When does the tail 1/r⁴ + 1/r⁵ outside a hard core first bind in four dimensions, ℓ = 0? Pointwise and averaged bounds

Take H = −∇² − g v(r) (ħ = 1, mass ½) in the continuum in four dimensions, with v(r) = 1/r⁴ + 1/r⁵ outside a hard core at r = 1, where the wavefunction vanishes. Bound states with ℓ = 0 appear at g = g₁, g₂, …. Write the radial function at zero energy as f/r², and bound g₁ by iterating from f₀ = 1 − 1/r. Compare the start 1 − 1/r², and the case of ℓ = 1.

Bounds are rounded outwards (lower ones down, upper ones up), and Temple's parameter ρ is rounded down. Errors and gaps come from the printed numbers.

Let h = Gf be the bounded solution of −h″ + h′/r = v f with h(1) = 0. G has a positive kernel and eigenvalues 1/gⱼ, so g₁ lies between the extremes of f/Gf for any positive f (Collatz–Wielandt). Put fₙ₊₁ = Gfₙ.

v f₀ = 1/r⁴ − 1/r⁶
f₁ = 1/12 − 1/(8r²) + 1/(24r⁴)
f₀/f₁ has an interior minimum just above 9.12 at r ≈ 1.8, and has its maximum, from the slopes, 1/(1/12) = 12 at r = 1.
v f₁ = 1/(12r⁴) + 1/(12r⁵) − 1/(8r⁶) − 1/(8r⁷) + 1/(24r⁸) + 1/(24r⁹)
f₂ = 211/24192 − 1/(96r²) − 1/(180r³) + 1/(192r⁴) + 1/(280r⁵) − 1/(1152r⁶) − 1/(1512r⁷)
f₁/f₂ has an interior minimum just above 9.361 at r ≈ 1.9, and has its maximum, from the slopes, (1/12)/(523/60480) = 5040/523 ≈ 9.6367 at r = 1. Then f₃ is found in the same way, but not written out.

G is symmetric, so aᵢ₊ⱼ = ∫₁^∞ v fᵢ fⱼ dr/r depends only on i + j, and each aₖ/aₖ₊₁ is a Rayleigh quotient above g₁.
a₀ = 1/4 − 1/5 − 1/6 + 1/7 = 11/420 ≈ 0.02619048
a₁ = 1/48 − 5/144 + 1/48 − 1/240 = 1/360 ≈ 0.002777778, a₀/a₁ = 66/7 ≈ 9.428571
a₂ = 61247/207567360 ≈ 0.0002950705, a₁/a₂ = 576576/61247 ≈ 9.413947
a₃ ≈ 0.000031351005, a₂/a₃ = 61736976/6559505 ≈ 9.411835
a₄ ≈ 3.3311406×10⁻⁶, a₃/a₄ ≈ 9.411493

Temple's inequality needs a number ρ ≤ g₂. Here Tr G = ∫₁^∞ r v (1 − 1/r²) dr/2 = 23/120 ≈ 0.19167, so g₁ ≤ a₁/a₂ ≤ 9.414 gives g₂ ≥ 1/(23/120 − 1/9.414) ≥ 11.7. Likewise Tr G² = 141/11200 ≈ 0.012589 gives g₂ ≥ 27.6. With ρ = 27.6, g₁ ≥ (ρaₖ₊₁ − aₖ)/(ρaₖ₊₂ − aₖ₊₁) if the numerator is positive, and k = 0 gives about 0.0504762/0.00536617. The row for fₙ gives the extremes of fₙ₋₁/fₙ, and then Temple's lower and Rayleigh's upper bound from the unrounded moments up to a₂ₙ, each pair with its relative gap.

iterate | least ratio | greatest | gap/g₁ | Temple | Rayleigh | gap/g₁
f₁ | 9.12 | 12.00 | 31% | 9.4063 | 9.4140 | 0.082%
f₂ | 9.361 | 9.64 | 3.0% | 9.411315 | 9.411493 | 0.0019%
f₃ | 9.400 | 9.448 | 0.51% | 9.4114093 | 9.4114163 | 0.000074%

A validated node count gives 9.41141188 < g₁ < 9.41141189, and g₂ ≈ 32.48. Measured from the middle of that interval, the last step divided the least ratio's error by 4.4 and Rayleigh's by 18.

Starting instead from f₀ = 1 − 1/r²:
v f₀ = 1/r⁴ + 1/r⁵ − 1/r⁶ − 1/r⁷
f₁ = 17/140 − 1/(8r²) − 1/(15r³) + 1/(24r⁴) + 1/(35r⁵)
f₀/f₁ has its minimum 1/(17/140) = 140/17 ≈ 8.2353 at r = ∞, and has its maximum, from the slopes, 2/(59/420) = 840/59 ≈ 14.237 at r = 1. Indeed f₀ − (140/17)f₁ = z²(1 − z)(3 + 59z + 24z²)/102 ≥ 0, with z = 1/r.
v f₁ = 17/(140r⁴) + 17/(140r⁵) − 1/(8r⁶) − 23/(120r⁷) − 1/(40r⁸) + 59/(840r⁹) + 1/(35r¹⁰)
f₂ = 2293/169344 − 17/(1120r²) − 17/(2100r³) + 1/(192r⁴) + 23/(4200r⁵) + 1/(1920r⁶) − 59/(52920r⁷) − 1/(2800r⁸)
f₁/f₂ has its minimum (17/140)/(2293/169344) = 102816/11465 ≈ 8.9678 at r = ∞, and has its maximum, from the slopes, (59/420)/(4223/302400) = 42480/4223 ≈ 10.059 at r = 1. Indeed f₁ − (102816/11465)f₂ = z²(1 − z)(535395 + 820939z + 578214z² − 410754z³ − 635664z⁴ − 154224z⁵)/48153000 ≥ 0, with z = 1/r.
a₀ = 1/4 + 1/5 − 1/3 − 2/7 + 1/8 + 1/9 = 169/2520 ≈ 0.06706349
a₁ = 17/560 + 17/700 − 23/560 − 263/5880 + 1/80 + 11/378 + 3/560 − 59/9240 − 1/420 = 5119/727650 ≈ 0.007034976, a₀/a₁ = 195195/20476 ≈ 9.532868
a₂ ≈ 0.0007449553, a₁/a₂ ≈ 9.443487
So a₁/a₂ gives g₁ ≤ 9.444, an error of 0.35% instead of 0.027%, and f₁/f₂ lies between 8.96 and 10.06, a gap of 12% instead of 3.0%.

For ℓ = 1, the radial function is f/r³, −h″ + 3h′/r = v f with h(1) = 0, and aᵢ₊ⱼ = ∫₁^∞ v fᵢ fⱼ dr/r³. From f₀ = 1 − 1/r:
v f₀ = 1/r⁴ − 1/r⁶
f₁ = 5/96 − 1/(12r²) + 1/(32r⁴)
f₀/f₁ has an interior minimum just above 15 at r ≈ 2.1, and has its maximum, from the slopes, 1/(1/24) = 24 at r = 1.
v f₁ = 5/(96r⁴) + 5/(96r⁵) − 1/(12r⁶) − 1/(12r⁷) + 1/(32r⁸) + 1/(32r⁹)
f₂ = 4379/1330560 − 5/(1152r²) − 5/(2016r³) + 1/(384r⁴) + 1/(540r⁵) − 1/(1920r⁶) − 1/(2464r⁷)
f₁/f₂ has an interior minimum just above 15.67 at r ≈ 2.9, and has its maximum, from the slopes, (1/24)/(401/166320) = 6930/401 ≈ 17.282 at r = 1.
a₀ = 1/6 − 1/7 − 1/8 + 1/9 = 5/504 ≈ 0.009920635
a₁ = 5/576 − 13/768 + 11/960 − 1/384 = 7/11520 ≈ 0.0006076389, a₀/a₁ = 800/49 ≈ 16.32653
a₂ = 1555/41513472 ≈ 0.00003745772, a₁/a₂ = 126126/7775 ≈ 16.22199
a₃ ≈ 2.3132055×10⁻⁶, a₂/a₃ ≈ 16.19299
a₄ ≈ 1.4293197×10⁻⁷, a₃/a₄ ≈ 16.18396
Tr G² = 1919/423360 ≈ 0.0045328 and g₁ ≤ a₁/a₂ ≤ 16.23 allow ρ = 36.8. Temple's quotient at f₂ is about 0.0000476682/(2.94669×10⁻⁶), so the moments give 16.1768 ≤ g₁ ≤ 16.1840, while f₁/f₂ lies between 15.67 and 17.3. These gaps are 0.044% and 10% of the node count's g₁ ≈ 16.18.